Casimir bounds for a Heisenberg magnet on a tree of seven sites

Site i has spin sᵢ and spin vector Sᵢ (ħ = 1). Enclose the lowest eigenvalue E₀ of
  (a) H = 5S₁·S₂ + 5S₂·S₃ + 4S₂·S₄ + 5S₄·S₅ + 4S₄·S₆ + 5S₆·S₇, with all spins 1/2
  (b) H = 2S₁·S₂ + 2S₂·S₃ + S₂·S₄ + 2S₄·S₅ + 2S₄·S₆ + 2S₆·S₇, with all spins 1/2
  (c) H = 2S₁·S₂ + 2S₂·S₃ + 2S₂·S₄ + 2S₄·S₅ + S₄·S₆ + S₆·S₇, with all spins 3/2

Bounds are rounded outwards (lower ones down, upper ones up). Percentages come from the rounded numbers as printed.

(a) Giving each term its own lowest eigenvalue, E₀ ≥ −21. Larger blocks can do better, and the addition of angular momenta solves some of them.

If the spins of two groups of sites add up to p ≥ q, the scalar product of their spin vectors is at least −q(p + 1). Allowing stars (a site with some of its neighbours), write H as the sum of the left sides in
  5S₄·S₅ ≥ −5·(1/2)·(3/2) = −15/4
  S₆·S₇ ≥ −(1/2)·(3/2) = −3/4
  S₂·(S₁ + S₃) ≥ −(1/2)·2 = −1
  4S₂·(S₁ + S₃ + S₄) ≥ −4·(1/2)·(5/2) = −5
  4S₆·(S₄ + S₇) ≥ −4·(1/2)·2 = −4
The shared terms add up: 1 + 4 = 5 for S₆·S₇, S₁·S₂, S₂·S₃. So E₀ ≥ −29/2 = −14.5.

For an upper bound, take −3a + 3b − c + d, where a = (1,2)(4,5)(6,7), b = (2,3)(4,5)(6,7), c = (1,2)(4,6)(5,7), d = (1,5)(2,4)(6,7) are products of singlets (↑↓ − ↓↑)/√2, with the free spin up. Between two of them, Sᵢ·Sⱼ is −3/4 or 3/4 times the overlap if their bonds link i to j in an odd or even number of steps, and otherwise 0. So
  ⟨a|H|a⟩ = (3/4)(−5 − 5 − 5) = −45/4
  ⟨a|b⟩ = −1/2, ⟨a|H|b⟩ = (−3/8)(−5 − 5 − 5 − 5) = 15/2
  ⟨a|c⟩ = 1/2, ⟨a|H|c⟩ = (3/8)(−5 − 5 − 4 − 5) = −57/8
  ⟨a|d⟩ = −1/2, ⟨a|H|d⟩ = (−3/8)(−5 − 4 − 5 − 5) = 57/8
  ⟨b|H|b⟩ = (3/4)(−5 − 5 − 5) = −45/4
  ⟨b|c⟩ = −1/4, ⟨b|H|c⟩ = (−3/16)(−5 − 5 − 5 − 4 − 5) = 9/2
  ⟨b|d⟩ = 1/4, ⟨b|H|d⟩ = (3/16)(−5 − 5 − 4 − 5 − 5) = −9/2
  ⟨c|H|c⟩ = (3/4)(−5 − 4) = −27/4
  ⟨c|d⟩ = −1/4, ⟨c|H|d⟩ = (−3/16)(−5 − 4 − 5 − 4 − 5) = 69/16
  ⟨d|H|d⟩ = (3/4)(−4 − 5) = −27/4
and ⟨H⟩ = [9·(−45/4) − 18·(15/2) + 6·(−57/8) − 6·(57/8) + 9·(−45/4) − 6·(9/2) + 6·(−9/2) − 27/4 − 2·(69/16) − 27/4]/[9 − 18·(−1/2) + 6·(1/2) − 6·(−1/2) + 9 − 6·(−1/4) + 6·(1/4) + 1 − 2·(−1/4) + 1] = −363/28 ≤ −12.9642.

Hence −14.5 ≤ E₀ ≤ −12.9642, a gap of 12% of the trial energy's depth below the spectrum's mean (at 0). Numerically (uncertified) E₀ ≈ −13.1751, so the lower bound has 86% of the slack.

(b) Term by term, E₀ ≥ −33/4.

Allowing stars, write H as the sum of the left sides in
  2S₄·S₅ ≥ −2·(1/2)·(3/2) = −3/2
  S₂·(S₁ + S₃) ≥ −1
  S₂·(S₁ + S₃ + S₄) ≥ −(1/2)·(5/2) = −5/4
  2S₆·(S₄ + S₇) ≥ −2·(1/2)·2 = −2
Here 1 + 1 = 2 for S₁·S₂, S₂·S₃. So E₀ ≥ −23/4 = −5.75.

For an upper bound, take 3a − 3b + c − d, where a = (1,2)(4,5)(6,7), b = (2,3)(4,5)(6,7), c = (1,2)(4,6)(5,7), d = (2,3)(4,6)(5,7). So
  ⟨a|H|a⟩ = (3/4)(−2 − 2 − 2) = −9/2
  ⟨a|b⟩ = −1/2, ⟨a|H|b⟩ = (−3/8)(−2 − 2 − 2 − 2) = 3
  ⟨a|c⟩ = 1/2, ⟨a|H|c⟩ = (3/8)(−2 − 2 − 2 − 2) = −3
  ⟨a|d⟩ = −1/4, ⟨a|H|d⟩ = (−3/16)(−2 − 2 − 2 − 2 − 2) = 15/8
  ⟨b|H|b⟩ = (3/4)(−2 − 2 − 2) = −9/2
  ⟨b|c⟩ = −1/4, ⟨b|H|c⟩ = (−3/16)(−2 − 2 − 2 − 2 − 2) = 15/8
  ⟨b|d⟩ = 1/2, ⟨b|H|d⟩ = (3/8)(−2 − 2 − 2 − 2) = −3
  ⟨c|H|c⟩ = (3/4)(−2 − 2) = −3
  ⟨c|d⟩ = −1/2, ⟨c|H|d⟩ = (−3/8)(−2 − 2 − 2) = 9/4
  ⟨d|H|d⟩ = (3/4)(−2 − 2) = −3
and ⟨H⟩ = [9·(−9/2) − 18·3 + 6·(−3) − 6·(15/8) + 9·(−9/2) − 6·(15/8) + 6·(−3) − 3 − 2·(9/4) − 3]/[9 − 18·(−1/2) + 6·(1/2) − 6·(−1/4) + 9 − 6·(−1/4) + 6·(1/2) + 1 − 2·(−1/2) + 1] = −68/13 ≤ −5.2307.

Hence −5.75 ≤ E₀ ≤ −5.2307, a gap of 9.9% of the trial energy's depth below the spectrum's mean (at 0). Numerically E₀ ≈ −5.2783, so the lower bound has 91% of the slack.

(c) Term by term, E₀ ≥ −75/2.

Allowing stars, write H as the sum of the left sides in
  2S₄·S₅ ≥ −2·(3/2)·(5/2) = −15/2
  2S₂·(S₁ + S₃ + S₄) ≥ −2·(3/2)·(11/2) = −33/2
  S₆·(S₄ + S₇) ≥ −(3/2)·4 = −6
So E₀ ≥ −30.

For an upper bound, take the state with
  S₂ + S₅ (spin 3) and S₁ + S₃ + S₄ (spin 9/2) coupled to spin 3/2 up, with scalar product −33/2 and ⟨S₁ᶻ⟩ = ⟨S₃ᶻ⟩ = ⟨S₄ᶻ⟩ = 11/10, ⟨S₂ᶻ⟩ = ⟨S₅ᶻ⟩ = −9/10
  S₆ᶻ = −3/2, S₇ᶻ = 3/2
In a group of sites at its largest spin p, Sᵢ acts as sᵢ/p times the group's spin, and an inner bond gives sᵢsⱼ. The moments follow from a rule: if spins p and q are coupled to total spin S with Sᶻ = S, the first has the mean z component [S(S+1) + p(p+1) − q(q+1)]/(2S + 2). A bond between separate factors of the state gives ⟨Sᵢᶻ⟩⟨Sⱼᶻ⟩. This gives ⟨H⟩ = 2·(−11/4) + 2·(−11/4) + 2·(−11/4) + 2·(−11/4) + (11/10)·(−3/2) + (−3/2)·(3/2) = −259/10 = −25.9.

Hence −30 ≤ E₀ ≤ −25.9, a gap of 16% of the trial energy's depth below the spectrum's mean (at 0). Numerically E₀ ≈ −27.9059, so the lower bound has 51% of the slack.